The spinless Salpeter equation for a particle of mass 0.5 in a harmonic trap with a Gaussian plug

In the continuum in three dimensions (ħ = c = 1), H = √(p² + 0.25) + V(r), with V = r²/2 + 20e^(−0.5r²). Bound the lowest level E for ℓ = 0, 1 and 2. Gaps are relative to the kinetic energy, without the rest mass.

Bounds are rounded outwards (lower ones down, upper ones up). Gaps and other percentages come from the printed numbers.

Two local substitutes for the root give lower bounds. One is Herbst's inequality, which in the sector ℓ is |p| ≥ C/r with C = 2Γ(ℓ/2 + 1)²/Γ(ℓ/2 + ½)². It's applied after √(p² + 0.25) ≥ s|p| + 0.5√(1 − s²) for any s in [0, 1]. The other uses that the square root is operator monotone: for any φ(r), 0.25 + p² ≥ M = 0.25 + φ′ + (2ℓ + 2)φ/r − φ², so H ≥ V + √M if M ≥ 0. From above, the root lies below each tangent (0.25 + p² + μ²)/(2μ), which gives a Schrödinger operator, and Ritz's method can take it exactly in momentum space. All bounds are proved in interval arithmetic. Brackets show the gap to the best bound on the other side.

For ℓ = 0, where the kinetic energy is about 0.669 (uncertified):
- With C = 2/π and s = 0.46, V + 0.46C/r ≥ 4.1151, with its minimum at r ≈ 2.5, and the mass adds about 0.4440, so E ≥ 4.55 (167%).
- φ = 6r/(25 + r²) gives M = 0.25 + 18/(25 + r²) − 48r²/(25 + r²)² and E ≥ 4.722 (141%), tightest at r ≈ 2.5.
- The best φ solves a Klein–Gordon problem: a validated node count shows 0.25 + p² ≥ max(5.324 − V, 0)², so E ≥ 5.324 (51%).
- The nonrelativistic tangent μ = 0.5 adds 0.5 to the level of p² + V, at most 5.6545, so E ≤ 6.155 (124%).
- The tangent μ = 1.24 adds about 0.7208 to the level of p²/2.48 + V, at most 5.0644, so E ≤ 5.786 (69%).
- The radial function e^(−0.63r) has ⟨V⟩ ≈ 8.3723 and ⟨p²⟩ = 0.3969, so Jensen's inequality would put its kinetic term below 0.8044. Its momentum density, ∝ p²/(p² + 0.3969)⁴, gives about 0.7586, so E ≤ 9.131 (569%).
- Polynomials of 4, 6 and 8 terms times e^(−2.5r) give E ≤ 6.082, 5.756 and 5.667 (1.8 s).
So 5.324 ≤ E ≤ 5.667, a gap of 51%. The last Ritz step gained 26% of that.

For ℓ = 1, where the kinetic energy is about 0.858 (uncertified):
- With C = π/2 and s = 0.79, V + 0.79C/r ≥ 4.4991, with its minimum at r ≈ 2.5, and the mass adds about 0.3066, so E ≥ 4.80 (117%).
- φ = 8r/(25 + r²) gives M = 0.25 + 40/(25 + r²) − 80r²/(25 + r²)² and E ≥ 5.012 (93%), tightest at r ≈ 2.5.
- The best φ gives E ≥ 5.597 (25%).
- The nonrelativistic tangent μ = 0.5 adds 0.5 to the level of p² + V, at most 5.9911, so E ≤ 6.492 (104%).
- The tangent μ = 1.4 adds about 0.7893 to the level of p²/2.8 + V, at most 5.1227, so E ≤ 5.912 (37%).
- The radial function r e^(−0.99r) has ⟨V⟩ ≈ 6.9262 and ⟨p²⟩ = 0.9801, so Jensen's inequality would put its kinetic term below 1.1091. Its momentum density, ∝ p⁴/(p² + 0.9801)⁶, gives about 1.0443, so E ≤ 7.971 (277%).
- Polynomials of 4, 6 and 8 terms times r e^(−4r) give E ≤ 7.654, 5.854 and 5.808 (1.8 s).
So 5.597 ≤ E ≤ 5.808, a gap of 25%. The last Ritz step gained 22% of that.

For ℓ = 2, where the kinetic energy is about 1.12 (uncertified):
- With C = 8/π and s = 0.9, V + 0.9C/r ≥ 4.92, with its minimum at r ≈ 2.5, and the mass adds about 0.218, so E ≥ 5.13 (83%).
- φ = 0.58r e^(−0.2r) gives M = 0.25 + 4.06e^(−0.2r) − 0.116r e^(−0.2r) − 0.3364r²e^(−0.4r) and E ≥ 5.33 (65%), tightest at r ≈ 2.5.
- The best φ gives E ≥ 5.91 (13%).
- The nonrelativistic tangent μ = 0.5 adds 0.5 to the level of p² + V, at most 6.619, so E ≤ 7.12 (108%).
- The tangent μ = 1.6 adds about 0.878 to the level of p²/3.2 + V, at most 5.250, so E ≤ 6.13 (20%).
- The radial function r² e^(−1.4r) has ⟨V⟩ ≈ 6.189 and ⟨p²⟩ = 1.96, so Jensen's inequality would put its kinetic term below 1.487. Its momentum density, ∝ p⁶/(p² + 1.96)⁸, gives about 1.408, so E ≤ 7.60 (151%).
- Polynomials of 4, 6 and 8 terms times r² e^(−4r) give E ≤ 6.714, 6.119 and 6.058 (2.1 s).
So 5.91 ≤ E ≤ 6.058, a gap of 13%. The last Ritz step gained 41% of that.

These bounds don't separate ℓ = 0 from ℓ = 1.